Effective mass along ∇x from the ground state's density, in a rectangular lattice with plane group p2mg

In the infinite continuum, H = −∇² + (∇²√ρ)/√ρ has ground state √ρ, where

ρ = 1 + 0.5 C₁ + 0.7 C₂
C₁ = cos y
C₂ = sin x sin y

The coordinates are the phases of the reciprocal basis vectors, in which ∇² = ∂x² + 0.75∂y². For small k along ∇x the lowest band is φ|k|². Bound φ = m/m*, which is also a mean-field condensate's superfluid fraction at this density.

Bounds are rounded outwards (lower ones down, upper ones up). Percentages come from the printed numbers.

For periodic u, the state √ρ exp(iκ(x + u)) has energy κ²J, where J = ⟨ρ|∇(x + u)|²⟩ is a mean over the cell. The best u is exact to order κ², so φ = min J. Subdividing the cell proves 0.13 ≤ ρ ≤ 1.87, so φ ≥ 0.13. By Cauchy–Schwarz, any conserved current also gives a lower bound. A uniform one gives φ ≥ 1/⟨1/ρ⟩ ≥ 0.67, and straight streamlines (Leggett) the mean of each line's harmonic mean, φ ≥ 0.84. At fixed x, ρ averages to 1, so no u(x) improves on φ ≤ 1.

Any u has a residual r = ∇·ρ∇(x + u), and correcting it would lower J by exactly ⟨r (−∇·ρ∇)⁻¹ r⟩. Replacing ρ there by its extremes puts the minimum between J − R/0.13 and J − R/1.87, where R = ⟨r (−∇²)⁻¹ r⟩. These four waves are needed, with −∇²f = tf:

wave | t | mean square
f₁ = cos x sin y | 1.75 | 1/4
f₂ = sin 2x | 4 | 1/2
f₃ = cos x sin 2y | 4 | 1/4
f₄ = sin 2x cos 2y | 7 | 1/4

∇x·∇C₁ = 0 and ∇x·∇C₂ = f₁. So u = 0 has r = 0.7 f₁ and R = 0.7²×(1/4)/1.75 ≈ 0.07000, giving 0.461 ≤ φ ≤ 0.963, which gains nothing from below. Next vary u in f₁.

−∇·(C₁∇f₁) = (5/4) f₃
−∇·(C₂∇f₁) = (1/2) f₂ − (7/8) f₄

With coefficient c₁, J = 1 − 0.35 c₁ + 0.4375 c₁². Near its minimum, u = 0.4 f₁ has J ≈ 0.9300 and
r = −0.14 f₂ − 0.25 f₃ + 0.245 f₄.
Then R ≈ 0.00850 (46% from f₃, 29% from f₂ and the rest from f₄), so 0.864 ≤ φ ≤ 0.926. The best u has the symmetry of ∇x·∇ρ, and all such waves up to a cutoff give:

symmetrized waves in u | J ≤ | φ ≥ | φ ≤ | width/(1 − φ) | time
1 with t ≤ 1.75 | 0.931 | 0.864 | 0.926 | 76% | 0.8 ms
3 with t ≤ 4 | 0.924 | 0.892 | 0.921 | 35% | 0.9 ms
7 with t ≤ 9.75 | 0.9194 | 0.9123 | 0.9189 | 8.0% | 0.7 ms
16 with t ≤ 19.75 | 0.91809 | 0.91728 | 0.91803 | 0.91% | 0.7 ms
36 with t ≤ 43 | 0.917898 | 0.917868 | 0.917896 | 0.034% | 1 ms
80 with t ≤ 94.75 | 0.91789074 | 0.91789031 | 0.91789071 | 0.00049% | 1 ms

So 1.08945432 ≤ m*/m ≤ 1.08945480. Second order in ρ − 1 gives 1 − 0.07000, which is provably too high, by about 15% of 1 − φ. Along ∇y, φ lies in [0.7872, 0.7873], so that direction is heavier.

Changing the modulation gives:

ρ | second order | certified φ
1 + 0.25 C₁ + 0.35 C₂ | 0.9825 | [0.9819, 0.9820]
1 + 0.7 C₂ | 0.9300 | [0.9243, 0.9244]
1 + 0.5 C₁ | 1 | 1